Casimir bounds for a Heisenberg magnet on the infinite dice lattice

Site i has spin sᵢ and spin vector Sᵢ (ħ = 1), for which its name also stands. Letters name the sites of a cell, subscripts give the cell's coordinates, and H is the sum of h over all translations. Enclose the ground-state energy per cell, e₀, for
  (a) h = a₀₀·b₀₀ + a₁₀·b₀₀ + a₀₁·b₀₀ + 2a₁₀·c₀₀ + 2a₀₁·c₀₀ + 2a₁₁·c₀₀, with all spins 3/2
  (b) h = a₀₀·b₀₀ + a₁₀·b₀₀ + a₀₁·b₀₀ + 4a₁₀·c₀₀ + 4a₀₁·c₀₀ + 4a₁₁·c₀₀, with spin 3/2 on site a; 1/2 on sites b and c
  (c) h = a₀₀·b₀₀ + a₁₀·b₀₀ + a₀₁·b₀₀ + a₁₀·c₀₀ + a₀₁·c₀₀ + a₁₁·c₀₀, with all spins 1/2

Bounds are rounded outwards (lower ones down, upper ones up). Percentages come from the rounded numbers as printed.

(a) Giving each term its own lowest eigenvalue, e₀ ≥ −135/4. Larger blocks can do better, and the addition of angular momenta solves some of them. Translates of a term count as the same term.

If the spins of two groups of sites add up to p ≥ q, the scalar product of their spin vectors is at least −q(p + 1). Allowing stars (a site with some of its neighbours), write h as the sum of the left sides in
  a₁₁·(c₀₀ + c₁₀ + c₀₁) ≥ −(3/2)·(11/2) = −33/4
  a₁₁·(c₀₀ + b₁₀ + c₁₀ + b₀₁ + c₀₁ + b₁₁) ≥ −(3/2)·10 = −15
The shared terms add up: 1 + 1 = 2 for a₁₁·c₀₀, a₀₁·c₀₀, a₁₀·c₀₀. So e₀ ≥ −93/4 = −23.25. Allowing bipartite blocks (two groups with every bond between them) gains nothing.

For an upper bound, take the state, repeated in every cell, with
  a₀₀ᶻ = −3/2, b₀₀ᶻ = c₀₀ᶻ = 3/2
A bond between separate factors of the state gives ⟨Sᵢᶻ⟩⟨Sⱼᶻ⟩. This gives ⟨h⟩ = (−3/2)·(3/2) + (3/2)·(−3/2) + (3/2)·(−3/2) + 2·(3/2)·(−3/2) + 2·(3/2)·(−3/2) + 2·(3/2)·(−3/2) = −81/4 = −20.25.

Hence −23.25 ≤ e₀ ≤ −20.25, a gap of 15% of the trial energy's depth below the spectrum's mean (at 0).

(b) Term by term, e₀ ≥ −75/4.

Allowing stars, write h as the sum of the left sides in
  b₀₀·(a₀₀ + a₁₀ + a₀₁) ≥ −(1/2)·(11/2) = −11/4
  4c₀₀·(a₁₀ + a₀₁ + a₁₁) ≥ −4·(1/2)·(11/2) = −11
So e₀ ≥ −55/4 = −13.75. Allowing bipartite blocks gains nothing.

For an upper bound, take the state, repeated under the translations (x, y) with x even, with
  a₁₀ + a₀₁ (spin 3) and c₀₀ coupled to spin 5/2 down, with scalar product −2 and ⟨c₀₀ᶻ⟩ = 5/14, ⟨a₁₀ᶻ⟩ = ⟨a₀₁ᶻ⟩ = −10/7
  b₀₀ᶻ = b₁₀ᶻ = c₁₀ᶻ = 1/2
In a group of sites at its largest spin p, Sᵢ acts as sᵢ/p times the group's spin, and an inner bond gives sᵢsⱼ. The moments follow from a rule: if spins p and q are coupled to total spin S with Sᶻ = S, the first has the mean z component [S(S+1) + p(p+1) − q(q+1)]/(2S + 2). Two cells give e₀ ≤ [(−10/7)·(1/2) + (1/2)·(−10/7) + (1/2)·(−10/7) + 4·(−1) + 4·(−1) + 4·(5/14)·(−10/7) + (−10/7)·(1/2) + (1/2)·(−10/7) + (1/2)·(−10/7) + 4·(1/2)·(−10/7) + 4·(1/2)·(−10/7) + 4·(1/2)·(−10/7)]/2 = −561/49 ≤ −11.4489.

Hence −13.75 ≤ e₀ ≤ −11.4489, a gap of 20% of the trial energy's depth below the spectrum's mean (at 0).

(c) Term by term, e₀ ≥ −9/2.

Allowing stars, write h as the sum of the left sides in
  a₁₁·(c₀₀ + b₁₀ + c₁₀ + b₀₁ + c₀₁ + b₁₁) ≥ −(1/2)·4 = −2
So e₀ ≥ −2. Allowing bipartite blocks gains nothing.

For an upper bound, take the state, repeated under the translations (x, y) with x even, with
  a₂₂ and c₁₁ + b₂₁ + c₂₁ + b₁₂ (spin 2) coupled to spin 3/2 down, with scalar product −3/2 and ⟨c₁₁ᶻ⟩ = ⟨b₂₁ᶻ⟩ = ⟨c₂₁ᶻ⟩ = ⟨b₁₂ᶻ⟩ = −9/20, ⟨a₂₂ᶻ⟩ = 3/10
  a₁₀ᶻ = 1/2
Two cells give e₀ ≤ [(3/10)·(−9/20) + (−9/20)·(1/2) − 3/8 + (−9/20)·(1/2) − 3/8 + (−9/20)·(1/2) + (1/2)·(−9/20) − 3/8 + (−9/20)·(1/2) + (−9/20)·(3/10) + (−9/20)·(1/2) − 3/8]/2 = −1.56.

Hence −2 ≤ e₀ ≤ −1.56, a gap of 28% of the trial energy's depth below the spectrum's mean (at 0).